Choosing moments to bound the energy of an acyclic C₁₂H₁₄ hydrocarbon in the Hubbard model

The molecule is C₁₂H₁₄, with the SMILES C=CC(=C)C(=C)C=C(C=C)C=C. Its 12 carbons, numbered in that order, have one π orbital each, and the 11 bonds are 1–2–3–4, 5–6, 7–8–9–10, 11–12, 3–5, 5–7 and 8–11. The Hamiltonian is H = −t Σ hᵢⱼ + U Σ nᵢ↑nᵢ↓, where hᵢⱼ = Σσ (c†ᵢσ cⱼσ + h.c.) hops along a bond. Here t = 1 and U = 3, so energies are in units of t.

E₀ is the lowest energy of this finite lattice model with 12 π electrons. Which of 10 families of constraints raise a lower bound on it most cheaply?

Bounds are rounded outwards (lower ones down, upper ones up). Unless stated otherwise, gaps and percentages come from the printed numbers.

The Hückel levels are ±2.178, ±1.838, ±1.183, ±1, ±0.596 and ±0.354, so 12 free electrons close a shell below a gap of 0.708, at a total of −14.30. With the interaction, the best determinant found, which breaks spin symmetry with |n↑ − n↓| up to 0.81, gives E₀ ≤ −6.439, and a Lanczos vector of spin 0 over 853,776 determinants gives E₀ ≤ −7.730. Their difference, 1.291, serves as the correlation energy.

A ground state makes the matrix ⟨A†B⟩ positive semidefinite for A, B in any list of operators, and has ⟨A†(Σnᵢ − 12)⟩ = 0, so the least ⟨H⟩ under these conditions is a lower bound. The first list has 1, cᵢσ, nᵢ, nᵢ↑nᵢ↓, cᵢ↑cᵢ↓, the spins Sᵢ and their adjoints. Averaging over spin rotations, particle–hole conjugation and the symmetry (9↔11, 10↔12) leaves 228 unknown moments, and the bound is −14.298, which up to rounding is no better than dropping the interaction. No state has the optimal moments found. They make atom 3 empty, single and double with probabilities p₀ = 0.000, p₁ = 1.000 and p₂ = 0.000, for which Cauchy–Schwarz limits √(⟨h₂₃⟩² + ⟨h₃₄⟩² + ⟨h₃₅⟩²) to √(8p₁)(√p₀ + √p₂) = 0.00, yet they have √(0.829² + 1.660² + 0.733²) = 2.00.

At atom 3 the equations of motion are
  [c₃↑, H] = −c₂↑ − c₄↑ − c₅↑ + 3n₃↓c₃↑,
  [n₃↓c₃↑, H] = 3n₃↓c₃↑ − (n₃↓c₂↑ − S⁻₃c₂↓ + c†₂↓c₃↑c₃↓) − (n₃↓c₄↑ − S⁻₃c₄↓ + c†₄↓c₃↑c₃↓) − (n₃↓c₅↑ − S⁻₃c₅↓ + c†₅↓c₃↑c₃↓).
They suggest some of these 10 candidates, each taken together with adjoints, spin-rotated images and i ↔ j:
- Hubbard operators: nᵢ↓cᵢ↑ on the 12 atoms
- bond hops: c†ᵢσ cⱼσ′ on the 11 bonds
- spin-dressed electrons: Sᶻᵢcⱼ↑ + S⁻ᵢcⱼ↓ on the 11 bonds
- pair-dressed holes: c†ⱼ↓cᵢ↑cᵢ↓ on the 11 bonds
- spin-3/2 operators: S⁺ᵢcⱼ↓ on the 11 bonds
- assisted hops: Σσ (nᵢ,−σ − ½)c†ᵢσ cⱼσ on the 11 bonds
- distant hops: c†ᵢσ cₖσ′ on the 13 pairs i, k two bonds apart
- distant pairs: cᵢσ cₖσ′ on the 13 pairs i, k two bonds apart
- two-site density matrices: ρ ⪰ 0 on the 11 bonds
- three-site density matrices: ρ ⪰ 0 on the 13 connected triples

Each round tries every candidate left. The table gives the share of the remaining gap that it closes, and in brackets the moments that it adds. Of those that close at least 2% and a third of the round's largest share, the best per added moment is kept. A row ends when its family is kept. We stop after six rounds. Figures for sets whose bounds aren't printed use unrounded values.

candidate | round 1 | round 2 | round 3 | round 4 | round 5 | round 6
Hubbard operators | 89% (68) | 80% (59)
bond hops | 88% (221) | 80% (221) | 19% (221) | 24% (210) | 0.1% (210) | 6% (167)
spin-dressed electrons | 0% (151) | 47% (142) | 59% (218)
pair-dressed holes | 59% (132) | 26% (132) | 13% (208) | 16% (339) | 11% (339) | 17% (275)
spin-3/2 operators | 0% (96) | 10% (87) | 0% (87) | 33% (55)
assisted hops | 53% (448) | 34% (439) | 0% (439) | 0% (439) | 0% (439) | 0.3% (332)
distant hops | 0% (391) | 9% (391) | 0% (370) | 16% (337) | 0% (337) | 0% (326)
distant pairs | 0% (222) | 6% (222) | 0% (201) | 13% (201) | 0% (201) | 0% (190)
two-site density matrices | 46% (9)
three-site density matrices | 80% (392) | 63% (383) | 29% (362) | 42% (309) | 14% (309)

round | added | moments | largest block | seconds for the kept set | E₀ ≥ | gap/correlation energy
1 | two-site density matrices | 237 | 11 | 0.2 | −11.275 | 275%
2 | Hubbard operators | 296 | 20 | 0.2 | −8.453 | 56%
3 | spin-dressed electrons | 514 | 38 | 0.4 | −8.029 | 23%
4 | spin-3/2 operators | 569 | 38 | 0.5 | −7.930 | 15%
5 | three-site density matrices | 878 | 38 | 1.6 | −7.903 | 13%
6 | pair-dressed holes | 1153 | 56 | 2.3 | −7.874 | 11%

The spin-dressed electrons work together with the two-site density matrices: they raise the bound by under 0.001 in round 1, but by 1.657 in round 2. Once the Hubbard operators are in, the gain from bond hops falls from 2.844 to 0.136. Leaving one family out of the final set multiplies its gap by 1.00 (two-site density matrices), 3.3 (Hubbard operators), 2.7 (spin-dressed electrons), 1.00 (spin-3/2 operators), 1.25 (three-site density matrices) and 1.20 (pair-dressed holes).

Here are some uncertified moments of the optima found, beside the symmetry-averaged trial state's. Spin correlations are left out where the energy needn't fix them yet.

moment | round 1 | round 2 | round 6 | trial state
⟨n₁↑n₁↓⟩ | 0.082 | 0.084 | 0.101 | 0.102
⟨n₂↑n₂↓⟩ | 0.082 | 0.118 | 0.127 | 0.127
⟨n₃↑n₃↓⟩ | 0.054 | 0.132 | 0.146 | 0.146
⟨n₄↑n₄↓⟩ | 0.054 | 0.071 | 0.095 | 0.100
⟨n₅↑n₅↓⟩ | 0.048 | 0.136 | 0.148 | 0.149
⟨n₆↑n₆↓⟩ | 0.048 | 0.066 | 0.089 | 0.099
⟨n₇↑n₇↓⟩ | 0.048 | 0.097 | 0.124 | 0.130
⟨h₁₂⟩ | 1.478 | 1.406 | 1.469 | 1.488
⟨h₂₃⟩ | 1.212 | 0.885 | 0.758 | 0.724
⟨h₃₄⟩ | 1.242 | 1.253 | 1.340 | 1.382
⟨h₃₅⟩ | 0.986 | 0.775 | 0.742 | 0.676
⟨h₅₆⟩ | 1.175 | 1.212 | 1.252 | 1.338
⟨h₅₇⟩ | 1.175 | 0.971 | 0.897 | 0.808
⟨h₇₈⟩ | 1.127 | 1.059 | 1.214 | 1.255
⟨S₁·S₂⟩ | – | – | −0.503 | −0.512
⟨S₂·S₃⟩ | – | – | −0.132 | −0.120
⟨S₃·S₄⟩ | – | – | −0.426 | −0.441
⟨S₃·S₅⟩ | – | – | −0.120 | −0.097
⟨S₅·S₆⟩ | – | – | −0.382 | −0.416
⟨S₅·S₇⟩ | – | – | −0.185 | −0.147

With the multipliers checked in interval arithmetic, the families kept give −7.874 ≤ E₀ ≤ −7.730. For other values of U, here is the bracket with the first list and Hubbard operators, and the share of it that one more family closes.

U | 1 | 2 | 4 | 8 | 16
E₀ ≤ | −11.580 | −9.411 | −6.453 | −3.699 | −1.928
E₀ ≥ | −11.734 | −9.865 | −7.354 | −4.702 | −2.622
bond hops | 0% | 4% | 10% | 8% | 4%
spin-dressed electrons | 60% | 60% | 58% | 59% | 62%
pair-dressed holes | 16% | 12% | 8% | 6% | 2%
spin-3/2 operators | 0% | 0% | 0% | 0% | 0%
assisted hops | 0% | 0% | 0% | 0% | 0%
distant hops | 0% | 0% | 0% | 0% | 0%
distant pairs | 0% | 0% | 0% | 0% | 0%
two-site density matrices | 0% | 0% | 0% | 0% | 0%
three-site density matrices | 15% | 23% | 32% | 42% | 48%